Adding strictly correlated electrons to 9 sites of a simple cubic lattice

A finite lattice model has any number of electrons, at most one per site. The sites are A (2,0,0), B (0,0,1), C (1,0,1), D (2,0,1), E (7,1,0), F (6,0,1), G (7,0,1), H (7,1,1), J (7,1,2). The Coulomb pair energy 60/r is rounded to w = 60, 42, 35, 30, 27, 15, 15, 12, 12, 12, 11, 10, 10, 10, 9, 8, 8 at squared distances r² = 1, 2, 3, 4, 5, 16, 17, 25, 26, 27, 30, 36, 37, 38, 49, 50, 51. For 0 ≤ x ≤ 0.8 the mean occupations are ρ = A 0.5, B x, C 0.2 + x, D 0.5, E 0.4, F 0.6, G 0.5, H 0.5, J 0.4. A plan is a mixture of configurations (lists of occupied sites) with these means, and V(x) is the least mean repulsion of any plan.

The pair energies are
   B  C  D  E  F  G  H  J
A 27 42 60 12 15 12 12 11
B    60 30  8 10  9  8  8
C       60 10 12 10 10 10
D          12 15 12 12 12
E             35 42 60 30
F                60 42 35
G                   60 42
H                      60

Lower bounds. For a potential u on the sites, let c be the least of repulsion minus summed u over the 512 configurations. Averaging over a plan gives V(x) ≥ c + Σ u_i ρ_i(x), a line of slope u_B + u_C. Each u below is optimal at the stated x, and a configuration that attains c is in brackets.
1. At x = 0, u = (71, 46, 65, 72, 87, 110, 121, 103, 86) has c = 114 − 330 = −216 (ABFH) and Σuρ = 331.7 + 111x, so V ≥ 115.7 + 111x.
2. At x = 0.8, u = (105, 114, 149, 126, 102, 127, 137, 118, 101) has c = 333 − 708 = −375 (ABCEGJ) and Σuρ = 430.2 + 263x, so V ≥ 55.2 + 263x.
3. Lines 1 and 2 cross at x ≈ 0.40, where u = (78, 55, 89, 96, 94, 117, 128, 110, 93) has c = 221 − 482 = −261 (ACEGJ) and Σuρ = 368.8 + 144x, so V ≥ 107.8 + 144x.
4. Lines 1 and 3 cross at x ≈ 0.24, where u = (78, 55, 75, 82, 94, 117, 128, 110, 93) has c = 201 − 448 = −247 (ABEGJ) and Σuρ = 359 + 130x, so V ≥ 112 + 130x.
5. Lines 2 and 3 cross at x ≈ 0.44, where u = (98, 105, 139, 116, 95, 119, 129, 111, 94) has c = 232 − 566 = −334 (ABCEG) and Σuρ = 401.8 + 244x, so V ≥ 67.8 + 244x.
6. Lines 1 and 4 cross at x ≈ 0.19, where u = (71, 48, 67, 74, 87, 110, 121, 103, 86) has c = 114 − 332 = −218 (ABFH) and Σuρ = 333.1 + 115x, so V ≥ 115.1 + 115x.
7. Lines 2 and 5 cross at x ≈ 0.66, where u = (100, 109, 144, 121, 97, 122, 132, 113, 96) has c = 232 − 582 = −350 (ABCEG) and Σuρ = 412.2 + 253x, so V ≥ 62.2 + 253x.
8. Lines 4 and 6 cross at x ≈ 0.21, where u = (77, 54, 73, 80, 93, 116, 127, 109, 92) has c = 201 − 443 = −242 (ABEGJ) and Σuρ = 354.7 + 127x, so V ≥ 112.7 + 127x.
9. Lines 5 and 7 cross at x ≈ 0.62, where u = (99, 106, 141, 118, 96, 120, 130, 112, 95) has c = 232 − 572 = −340 (ABCEG) and Σuρ = 406.1 + 247x, so V ≥ 66.1 + 247x.

Upper bounds. At both ends, and wherever the highest line changes, a plan attains it:
x = 0: 0.3 AEGJ + 0.3 DFH + 0.2 ACFH + 0.1 DEGJ + 0.1 DFG costs 0.3·149 + 0.3·69 + 0.2·133 + 0.1·150 + 0.1·87 = 115.7.
Lines 1 and 6, x = 0.6/4 = 0.15: 0.4 DEGJ + 0.35 ACFH + 0.15 ABFH + 0.1 DFG costs 0.4·150 + 0.35·133 + 0.15·114 + 0.1·87 = 132.35.
Lines 6 and 8, x = 2.4/12 = 0.2: 0.4 DEGJ + 0.3 ACFH + 0.1 ABFH + 0.1 ACFG + 0.1 BDFH costs 0.4·150 + 0.3·133 + 0.1·114 + 0.1·151 + 0.1·117 = 138.1.
Lines 8 and 4, x = 0.7/3 = 7/30: 1/3 ACFH + 1/3 DEGJ + 1/6 BDFH + 0.1 ACFG + 1/15 ABEGJ costs (1/3)·133 + (1/3)·150 + (1/6)·117 + 0.1·151 + (1/15)·201 = 427/3.
Lines 4 and 3, x = 4.2/14 = 0.3: 0.3 BDFH + 0.2 ACEGJ + 0.2 ACFH + 0.2 DEGJ + 0.1 ACFG costs 0.3·117 + 0.2·221 + 0.2·133 + 0.2·150 + 0.1·151 = 151.
Lines 3 and 5, x = 40/100 = 0.4: 0.4 ACEGJ + 0.4 BDFH + 0.1 ACFH + 0.1 CDFG costs 0.4·221 + 0.4·117 + 0.1·133 + 0.1·169 = 165.4.
Lines 5 and 9, x = 1.7/3 = 17/30: 1/3 ABCFH + 7/30 BDEGJ + 1/6 ACEGJ + 1/6 CDFH + 0.1 CDFG costs (1/3)·238 + (7/30)·205 + (1/6)·221 + (1/6)·151 + 0.1·169 = 3091/15.
Lines 9 and 7, x = 3.9/6 = 0.65: 0.5 ABCFH + 0.25 CDEGJ + 0.15 BDEGJ + 0.1 CDFG costs 0.5·238 + 0.25·240 + 0.15·205 + 0.1·169 = 226.65.
Lines 7 and 2, x = 7/10 = 0.7: 0.5 ABCFH + 0.3 CDEGJ + 0.1 BCDFG + 0.1 BDEGJ costs 0.5·238 + 0.3·240 + 0.1·278 + 0.1·205 = 239.3.
x = 0.8: 0.3 ABCFH + 0.2 ABCEGJ + 0.2 BCDFH + 0.2 CDEGJ + 0.1 BCDFG costs 0.3·238 + 0.2·333 + 0.2·259 + 0.2·240 + 0.1·278 = 265.6.
Mixing neighbouring plans attains it in between, so V is exact throughout. Its greatest sag below its end-to-end chord is 25.25, and relative to that the largest gap was 21% with 2 lines, 17% with 3 or 4, 1.5% with 5 or 6 and 0.66% with 7 or 8.

At a kink two potentials are optimal, so their difference stops a combination of counts n from fluctuating:
x | slope | in every optimal plan
0.15 | 111 → 115 | n(BCD) = 1
0.2 | 115 → 127 | n(ABCDEFGHJ) = 4
7/30 | 127 → 130 | 2n(CD) + n(ABEFGHJ) = 5
0.3 | 130 → 144 | n(CD) = 1
0.4 | 144 → 244 | 50n(BC) + 20n(AD) + 2n(F) + n(EGHJ) = 73, and also n(BC) = 1
17/30 | 244 → 247 | 2n(CD) + n(ABEFGHJ) = 6
0.65 | 247 → 253 | 3n(BCD) + 2n(FG) + n(AEHJ) = 10, and also n(BCD) = 2
0.7 | 253 → 263 | n(ABCDEFGHJ) = 5
For any bias b between 144 and 244, V(x) − bx is least at x = 0.4. Of the slope's overall rise of 152, the kinks where the total number is sharp carry 12 at x = 0.2 (four electrons) and 10 at x = 0.7 (five electrons).